A band-filling lower bound for the attractive Hubbard model on the triangular lattice at n = 1

Spin-½ electrons move on an infinite two-dimensional lattice. The bond vectors, in the lattice basis, are (1,0), (0,1), (1,1). Each site has six bonds.

  H = −Σ_bonds t T_ij + Σ_sites U d_i,

with T_ij = Σ_σ (c†_iσ c_jσ + h.c.), n_i = n_i↑ + n_i↓ and d_i = n_i↑ n_i↓. Here t = 1 and U = −3. There is n = 1 electron per site, and e is the ground-state energy per site. How well does Pauli's principle for the Hubbard operators bound e?

Bounds are rounded outwards (lower ones down, upper ones up). Gaps and percentages come from the printed numbers.

All sites are equivalent, so a ground state averaged over lattice symmetries and spin rotations has ⟨n_iσ⟩ = 1/2. Split c_σ into ξ_σ = c_σ(1 − n_−σ) and η_σ = c_σ n_−σ. Their mean anticommutators are 1/2 and 1/2, with no cross term. On a site Σ_σ η†η = 2d and ξ†η = 0, so for any μ and λ, H − μN is a quadratic form in (ξ, η). Each level ε of the hopping matrix gives it the block [[ε − μ, ε − λ], [ε − λ, ε − μ − 1.5]]. Since 0 ≤ A†A ≤ {A, A†} for any sum A of these operators, the matching block of occupations lies between 0 and diag(1/2, 1/2). Its least energy f is the sum of the negative eigenvalues of that diagonal matrix times the form's block. They solve E² − τE + D = 0, with τ the product's trace and D its determinant. With both spins,
  e ≥ μ + 2 avg f(ε),
where avg is the mean over the levels.

The band is ε = −2 cos k₁ − 2 cos k₂ − 2 cos(k₁ + k₂). Let w sum the products of t over the walks of j steps from the origin to each site. By j:
    1: 1 on (−1,−1), (−1,0), (0,−1), (0,1), (1,0), (1,1). Σw² = 6.
    2: 6 on (0,0); 2 on (−2,−1), (−1,−2), (−1,−1), (−1,0), (−1,1), (0,−1), (0,1), (1,−1), (1,0), (1,1), (1,2), (2,1); 1 on (−2,−2), (−2,0), (0,−2), (0,2), (2,0), (2,2). Σw² = 90.
    3: 15 on 6 sites; 12 on (0,0); 6 on 12 sites; 3 on 12 sites; 1 on 6 sites. Σw² = 2040.
    4: 90 on (0,0); 60 on 6 sites; 48 on 6 sites; 34 on 6 sites; 16 on 12 sites; 12 on 6 sites; 6 on 6 sites; 4 on 12 sites; 1 on 6 sites. Σw² = 54810.
    5: 360 on (0,0); 340 on 6 sites; 220 on 6 sites; 200 on 6 sites; 120 on 12 sites; 75 on 6 sites; 40 on 6 sites; 35 on 12 sites; 20 on 6 sites; 10 on 12 sites; 5 on 12 sites; 1 on 6 sites. Σw² = 1588356.
    6: 2040 on (0,0); 1680 on 6 sites; 1320 on 6 sites; 1095 on 6 sites; 690 on 12 sites; 530 on 6 sites; 330 on 6 sites; 270 on 12 sites; 156 on 6 sites; 90 on 12 sites; 66 on 12 sites; 30 on 6 sites; 20 on 6 sites; 15 on 12 sites; 6 on 12 sites; 1 on 6 sites. Σw² = 47977776.
The moment M_j = avg ε^j is (−1)^j w at the start, and M_2j = Σw². These and longer walks give M_1 = 0, M_2 = 6, M_3 = −12, M_4 = 90, M_5 = −360, M_6 = 2040, M_7 = −10080 and M_8 = 54810.

A site's |t| add up to 6, so x = ε/6 lies in [−1, 1], and any polynomial p(x) ≤ f there gives a bound. It suffices that p ≤ 0, p ≤ τ and p² − τp + D ≥ 0, which exact root isolation confirms. The mean of x^j is M_j/6^j.
  μ = −0.7, λ = 0: τ = ε − 0.05, D = −0.025ε − 0.14, p = −3.511x² + 3x − 0.721, and −0.7 + 2(−0.721 − 3.511 × 1/6) gives e ≥ −3.3124.
  μ = 0.2, λ = 1: τ = ε − 0.95, D = 0.025ε − 0.165, p = −2.103x⁴ − 4.602x³ − 3.472x² + 4.901x − 1.153, and 0.2 + 2(−1.153 − 3.472 × 1/6 − 4.602 × (−1/18) − 2.103 × 5/72) gives e ≥ −3.0441.
  μ = 0.1, λ = 0.9: τ = ε − 0.85, D = 0.025ε − 0.1625, p = 2.217x⁶ + 4.026x⁵ − 0.579x⁴ − 5.387x³ − 4.029x² + 4.807x − 1.059, and 0.1 + 2(−1.059 − 4.029 × 1/6 − 5.387 × (−1/18) − 0.579 × 5/72 + 4.026 × (−5/108) + 2.217 × 85/1944) gives e ≥ −3.0218.
For the last, with each entry rounded from its exact value:
ε | τ | D | roots | f | p
−6 | −6.850 | −0.313 | −6.895, 0.045 | −6.895 | −6.896
−4.5 | −5.350 | −0.275 | −5.401, 0.051 | −5.401 | −5.402
−3 | −3.850 | −0.238 | −3.911, 0.061 | −3.911 | −3.924
−1.5 | −2.350 | −0.200 | −2.432, 0.082 | −2.432 | −2.434
0 | −0.850 | −0.163 | −1.011, 0.161 | −1.011 | −1.059
1.5 | 0.650 | −0.125 | −0.155, 0.805 | −0.155 | −0.191
3 | 2.150 | −0.088 | −0.040, 2.190 | −0.040 | −0.212
4.5 | 3.650 | −0.050 | −0.014, 3.664 | −0.014 | −0.826
6 | 5.150 | −0.013 | −0.002, 5.152 | −0.002 | −0.004

Upper bounds come from trial states. Uncorrelated sites, filled at random so as to minimize just the on-site terms, have energy −1.5. A BCS state (on-site pair amplitudes up to 0.23) gives e ≤ −2.7619. Separate strips holding 5/6 of the bonds, in matrix-product states of bond dimension 50, give e ≤ −2.5497. A gap is the distance from a lower bound to −2.7619, relative to the energy −1.5 + 2.7619 = 1.2619 gained over the uncorrelated sites.

Higher degrees use longer walks:
highest degree allowed | μ | λ | lower bound | gap | seconds
2 | −0.7 | 0 | −3.3124 | 44% | 0.2
4 | 0.2 | 1 | −3.0441 | 22% | 0.2
6 | 0.1 | 0.9 | −3.0218 | 21% | 0.1
8 | −0.12 | 0.65 | −2.9704 | 17% | 0.2
12 | −0.1 | 0.69 | −2.9591 | 16% | 0.3
16 | −0.13 | 0.68 | −2.9516 | 15% | 0.5
24 | −0.07 | 0.68 | −2.9498 | 15% | 1

Bounding the two parts of H separately gives −1.9912 for the free band (at degree 24) and −1.5 for the on-site term, or −3.4912 together, a gap of 58%. The table's last row closes 74% of that. With λ = μ, so that no multiple of ξ†η = 0 is added to H − μ Σ c†c, degree 24 gives −3.2180 in place of −2.9498.

Anderson's bound instead spreads one cell of H − μN over equivalent terms of an operator h on the sites 00 01 10 11 12 21, numbered from 1, and takes its lowest level over all particle numbers. Sites are named by position, so 10 is the site at (1,0). The best weights, at μ = −0.22, round to
  h = −0.61(T_12 + T_13)/2 − 0.6 T_14 − 0.9(T_24 + T_34)/2 − 0.3(T_25 + T_36)/2 − 0.59(T_45 + T_46)/2 − 0.56 d_1 − 0.84(d_2 + d_3)/2 − 1.4 d_4 − 0.2(d_5 + d_6)/2 + 0.07 n_1 − 0.01(n_2 + n_3)/2 + 0.2 n_4 − 0.04(n_5 + n_6)/2.
With 0, 1, 2, … electrons the lowest levels are about 0.00, −1.13, −2.58, −2.78, −3.08, −3.15, −3.289, −3.263, −3.290, −3.07, −3.02, −2.68, −2.56. The proved minimum gives e ≥ −3.2897 − 0.22 = −3.5097. A separate certificate, not shown, has less rounded coefficients, and its own minimum over all particle numbers gives −3.5089.
Below, U varies, and new upper bounds are from mean-field states.
U | separate parts | degree 24 | cluster | upper bound
−0.75 | −2.3662 | −2.1948 | −2.8754 | −2.1639
−1.5 | −2.7412 | −2.4260 | −3.0768 | −2.3514
−3 | −3.4912 | −2.9498 | −3.5089 | −2.7619
−6 | −4.9912 | −4.1370 | −4.4954 | −3.8336
−12 | −7.9912 | −6.7771 | −6.8903 | −6.4724
The cluster never beats the degree-24 bound here.

Result: −2.9498 ≤ e ≤ −2.7619, a gap of 15%. The lower bound comes from band filling at degree 24, by a separate certificate that is not shown.